Lower bounds from smaller clusters, for charges (−1, +5, −1, −1, −2) of masses (3, 2, 2, 1, 1)

Five point charges move in continuous three-dimensional space, with H = Σ pᵢ²/2mᵢ + Σᵢ<ⱼ qᵢqⱼ/rᵢⱼ and ħ = 1. Particles 1 to 5 have charges −1, +5, −1, −1, −2 and masses 3, 2, 2, 1, 1. E is the bottom of the spectrum, at zero total momentum. Labels such as 12 name groups of particles. Bound E by splitting H.

Bounds are rounded outwards (lower ones down, upper ones up). Gaps, and percentages of them, come from the printed numbers.

If H is split into pieces, E is at least the sum of their ground energies. An attraction −g/r with kinetic energy νk²/2, where the momentum k is conjugate to the separation, has the ground energy −g²/(2ν). An isolated pair has ν = 1/mᵢ + 1/mⱼ:
attracting pairs | g | ν | energy alone
12 | 5 | 5/6 | −15
23 | 5 | 1 | −12.5
24 | 5 | 1.5 | −25/3
25 | 10 | 1.5 | −100/3

Drop the repulsions (13, 14, 15, 34, 35, 45) and divide each particle's kinetic energy equally among its attractions. Rounded down, the pairs get ν₁₂ = 11/24; ν₂₃ = 0.625; ν₂₄ = ν₂₅ = 1.125, so E ≥ −½[25/(11/24) + 25/0.625 + 25/1.125 + 100/1.125] ≥ −102.83. Better, particle 2 gives 0.5 to 12, 0.17 to 23 and 0.33 to 25. Then ν₁₂ = 7/12; ν₂₃ = 0.585; ν₂₄ = 1; ν₂₅ = 1.165, and E ≥ −½[25/(7/12) + 25/0.585 + 25/1 + 100/1.165] ≥ −98.22.

At zero total momentum p₁ can be eliminated, and any combination Σcₙpₙ with cⱼ − cᵢ = 1 (and c₁ = 0) is conjugate to the separation of i and j. A semidefinite program picks
k₁₂ = p₂ + 0.679p₃ + 0.652p₄ + 0.782p₅, ν₁₂ = 0.709
k₂₃ = −0.227p₂ + 0.773p₃ + 0.024p₄ − 0.071p₅, ν₂₃ = 0.844
k₂₄ = −0.106p₂ + 0.002p₃ + 0.894p₄ − 0.036p₅, ν₂₄ = 1.287
k₂₅ = −0.212p₂ + 0.002p₃ + 0.012p₄ + 0.788p₅, ν₂₅ = 1.438
To three decimals, Σνk² is 0.832p₂² + 0.831p₃² + 1.331p₄² + 1.332p₅² + 0.665p₂·p₃ + 0.664p₂·p₄ + 0.665p₂·p₅ + 0.664p₃·p₄ + 0.665p₃·p₅ + 0.664p₄·p₅, and twice the kinetic energy is 0.833p₂² + 0.833p₃² + 1.333p₄² + 1.333p₅² + 0.667p₂·p₃ + 0.667p₂·p₄ + 0.667p₂·p₅ + 0.667p₃·p₄ + 0.667p₃·p₅ + 0.667p₄·p₅. Unrounded, the latter minus the former is positive semidefinite. So E ≥ −½[25/0.709 + 25/0.844 + 25/1.287 + 100/1.438] ≥ −76.93.

A triple can also keep part of a repulsion. Each takes a positive part of the kinetic form, which fixes its three ν (rounded here, with their shares of the isolated values; the rest of each is spent in triples that lack that pair). Its energy is at least inf (hφ)/φ for its Hamiltonian h and any φ > 0 (Barta). Here log φ is a polynomial of 255 terms in compactified distances, and Bernstein expansions verify the infimum. With optimized shares:
123: potential −1.55/r₁₂ − 1.5/r₂₃ + 1/r₁₃, with ν₁₂ = 0.2671 (32%), ν₂₃ = 0.2988 (30%), ν₁₃ = 0.1472 (18%). Its pair 12 alone would have −4.497, and the triple is above −5.682.
124: potential −0.75/r₁₂ − 1.25/r₂₄ + 1/r₁₄, with ν₁₂ = 0.1309 (16%), ν₂₄ = 0.3513 (23%), ν₁₄ = 0.2076 (16%). Its pair 24 alone would have −2.224, and the triple is above −2.374.
125: potential −2.7/r₁₂ − 4.6/r₂₅ + 2/r₁₅, with ν₁₂ = 0.3981 (48%), ν₂₅ = 0.6802 (45%), ν₁₅ = 0.4683 (35%). Its pair 25 alone would have −15.55, and the triple is above −17.796.
234: potential −0.85/r₂₃ − 1.3/r₂₄ + 1/r₃₄, with ν₂₃ = 0.1865 (19%), ν₂₄ = 0.4243 (28%), ν₃₄ = 0.2946 (20%). Its pair 24 alone would have −1.992, and the triple is above −2.200.
235: potential −2.65/r₂₃ − 3.6/r₂₅ + 2/r₃₅, with ν₂₃ = 0.4537 (45%), ν₂₅ = 0.5351 (36%), ν₃₅ = 0.4601 (31%). Its pair 25 alone would have −12.11, and the triple is above −13.520.
245: potential −2.45/r₂₄ − 1.8/r₂₅ + 2/r₄₅, with ν₂₄ = 0.5896 (39%), ν₂₅ = 0.2774 (18%), ν₄₅ = 0.4970 (25%). Its pair 25 alone would have −5.840, and the triple is above −6.260.
So E ≥ −5.682 − 2.374 − 17.796 − 2.200 − 13.520 − 6.260 ≥ −47.84.

From above, 300 correlated Gaussians give E ≤ −46.70, in ball arithmetic. Relative to that energy:
pieces | E ≥ | gap | seconds
pairs, equal shares | −102.83 | 120% | –
pairs, tuned shares | −98.22 | 110% | –
pairs, mixed momenta | −76.93 | 65% | 0.03
triples | −47.84 | 2.4% | 91
Thus −47.84 ≤ E ≤ −46.70, from the row for triples. Triples close 96% of the gap that pairs leave.

The rest is uncertified. The triples' own trial energies add up to −47.65, so up to about 17% of their gap comes from bounding them, and the rest from the splitting. With the repulsions dropped, the best triples would give about −76.2. In the Gaussian state the repulsion is 2.89 (13), 1.29 (14), 7.20 (15), 1.19 (34), 5.84 (35) and 2.58 (45), or 69% of the pairs' gap of 30.23. Each triple's mean in that state exceeds its bound. The last column is the loss, relative to |E|, of the best splitting without that triple and its copies.
triple | mean | excess, over all copies | loss without it
123 | −5.504 | 0.178 | 6.8%
124 | −2.263 | 0.111 | 3.6%
125 | −17.529 | 0.267 | 17%
234 | −2.086 | 0.114 | 3.2%
235 | −13.248 | 0.272 | 14%
245 | −6.077 | 0.183 | 8.4%

The relaxations' optimal ⟨1/r⟩, beside the Gaussian state's:
pairs | coupling | pairs' optimum | triples' optimum | Gaussians
12 | −5 | 7.05 | 5.2 | 5.24
13 | +1 | dropped | 2.8 | 2.89
14 | +1 | dropped | 1.3 | 1.29
15 | +2 | dropped | 3.4 | 3.60
23 | −5 | 5.92 | 4.0 | 3.87
24 | −5 | 3.89 | 1.7 | 1.42
25 | −10 | 6.95 | 6.1 | 6.18
34 | +1 | dropped | 1.2 | 1.19
35 | +2 | dropped | 2.8 | 2.92
45 | +2 | dropped | 1.4 | 1.29